Ground state of 25 particles with the Yukawa repulsion exp(−r)/r on a cone

25 identical classical particles lie on the cone z = 4ρ, ρ ≤ 1 (ρ is the distance from the z axis). Each of the 300 pairs adds v = exp(−r)/r, with r the straight-line distance. Enclose the lowest energy E₀ over all configurations.

Bounds are rounded outwards (lower ones down, upper ones up). Gaps come from the printed bounds.

The tangent in r² at r = 3.07 gives v ≥ 0.045891 − 0.0032649r² (rounded outwards). All points lie in a ball of squared radius 289/64, so Σ_pairs r² ≤ 180625/64, and E₀ ≥ 4.5. A regular 25-gon at ρ = 1 has the distances 0.251, 0.497, 0.736, 0.964, 1.176, 1.369, 1.541, 1.689, 1.81, 1.902, 1.965, 1.996. Unrounded, they give v = 3.10, 1.22, 0.650, 0.396, 0.263, 0.186, 0.139, 0.109, 0.0905, 0.0785, 0.0714, 0.0681, so E₀ ≤ 160.

The best of 600 numerical descents (point group C1), with its particles grouped by place on the meridian, and with distances and energies from the unrounded positions:
particles | ρ | z | azimuths φ (°) | nearest r | Σv within
1 | 0 | 0 | – | 0.453 | 0
1 | 0.11 | 0.44 | 229 | 0.453 | 0
1 | 0.218 | 0.874 | 48 | 0.544 | 0
1 | 0.301 | 1.205 | 226 | 0.616 | 0
2 | 0.4 to 0.41 | 1.62 to 1.64 | 113 340 | 0.72 to 0.74 | 0.634
1 | 0.529 | 2.115 | 219 | 0.826 | 0
3 | 0.58 to 0.62 | 2.34 to 2.47 | 44 136 306 | 0.83 to 0.87 | 1.183
5 | 0.76 to 0.8 | 3.05 to 3.2 | 14 88 168 235 304 | 0.83 to 0.9 | 2.892
10 | 1 | 4 | 0 36 72 108 144 180 216 251 287 324 | 0.61 to 0.62 | 13.697
Pairs between rows add 34.648. The total, verified and rounded up, gives E₀ ≤ 53.06.

Let K(x, x′) = Σ_m K_m(s, s′) cos m(φ − φ′), s being the place on the meridian. If each K_m is a positive semidefinite form in a few functions of s, then Σ_ij K, with i = j included, is a sum of squares. Subtracting it and sharing the one-body terms among the pairs gives E₀ ≥ 300 min [v − 2K(x, x′) + W(x) + W(x′)] with W = −K(x, x)/24. With functions adapted to the trial configuration above, a semidefinite program picks K at sampled positions, and the minimum is then bounded rigorously on small cells that cover all positions. Its dual, the relaxed optimum, is a pair distribution that no configuration need have. The table gives its (uncertified) particle count and mean z in zones cut midway between the rows above, omitting zones with under 0.01 and merging neighbours whose means nearly coincide. Gaps are relative to 25a|v′(a)| = 35.4, with a = 0.617 the median nearest distance.
functions for m = 0, 1, … | relaxed optimum | lower bound | gap | seconds
6 3 1 | 3.02 at 0.02, 0.03 at 0.39, 0.72 at 0.92, 1.66 at 1.25, 1.06 at 1.67, 0.68 at 2.14, 4.04 at 2.56, 0.75 at 3.15, 13.04 at 3.98 | 37.7 | 43% | 5.3
8 5 3 2 | 2.03 at ≈0, 0.3 at 0.6, 1.33 at 0.9, 1.14 at 1.26, 1.15 at 1.67, 1.07 at 2.06, 2.03 at 2.34, 4.05 at 3, 11.9 at 4 | 46.77 | 18% | 5.1
11 8 6 4 2 2 1 | 1.34 at ≈0, 1.66 at 0.65, 1.03 at 1.26, 1.69 at 1.56, 1.49 at 2.08, 2.22 at 2.37, 4.98 at 3.06, 10.59 at 3.99 | 51.73 | 3.8% | 7.9
13 12 10 8 7 5 4 2 1 1 | 1.14 at ≈0, 1.12 at 0.51, 0.73 at 0.92, 1.28 at 1.23, 1.98 at 1.7, 0.43 at 2.03, 3.27 at 2.39, 5.09 at 3.14, 9.96 at 4 | 52.61 | 1.3% | 21
13 12 12 11 10 8 6 5 3 2 1 1 | 1.13 at ≈0, 1.11 at 0.5, 0.87 at 0.92, 1.13 at 1.25, 2.04 at 1.69, 0.55 at 2.1, 3.2 at 2.4, 5.03 at 3.14, 9.94 at 4 | 52.64 | 1.2% | 23

A harmonic costs nothing on a thin ring where its own sum vanishes. On the trial's largest row, the unrounded angles give Σ_ij cos m(φ − φ′) = 0.0003, 0.002, 0.002, 0.0002, 0.01, 0.0005, 0.01, 0.03, 0.02, 99.77, 0.04 for m = 1 to 11. Most of the best kernel's gap of 0.42 is lost in passing from sampled positions to whole cells.

The number n of particles with z < 3.625 is 15 in the trial and 15.06 in the best kernel's relaxed optimum. Once n is fixed, pairs with two, one or no particles there can have separate minima. For n = 15 a new kernel gives 105 × 0.17506 + 150 × 0.1761 + 45 × 0.17791 ≥ 52.80. One more kernel is made for n = 0 to 14 together and one for n = 16 to 25 together (40 s in all), and each n takes the best bound from any kernel, the earlier ones included:
n | E, at least
0 to 12 | 54.22
13 | 53.66
14 | 53.10
15 | 52.80
16 | 52.98
17 | 53.37
18 to 25 | 53.75
Bounds above 53.06 rule out all but n = 15 and 16 for a ground state. In all, 52.80 ≤ E₀ ≤ 53.06, a gap of 0.73% against the tangent's 137%.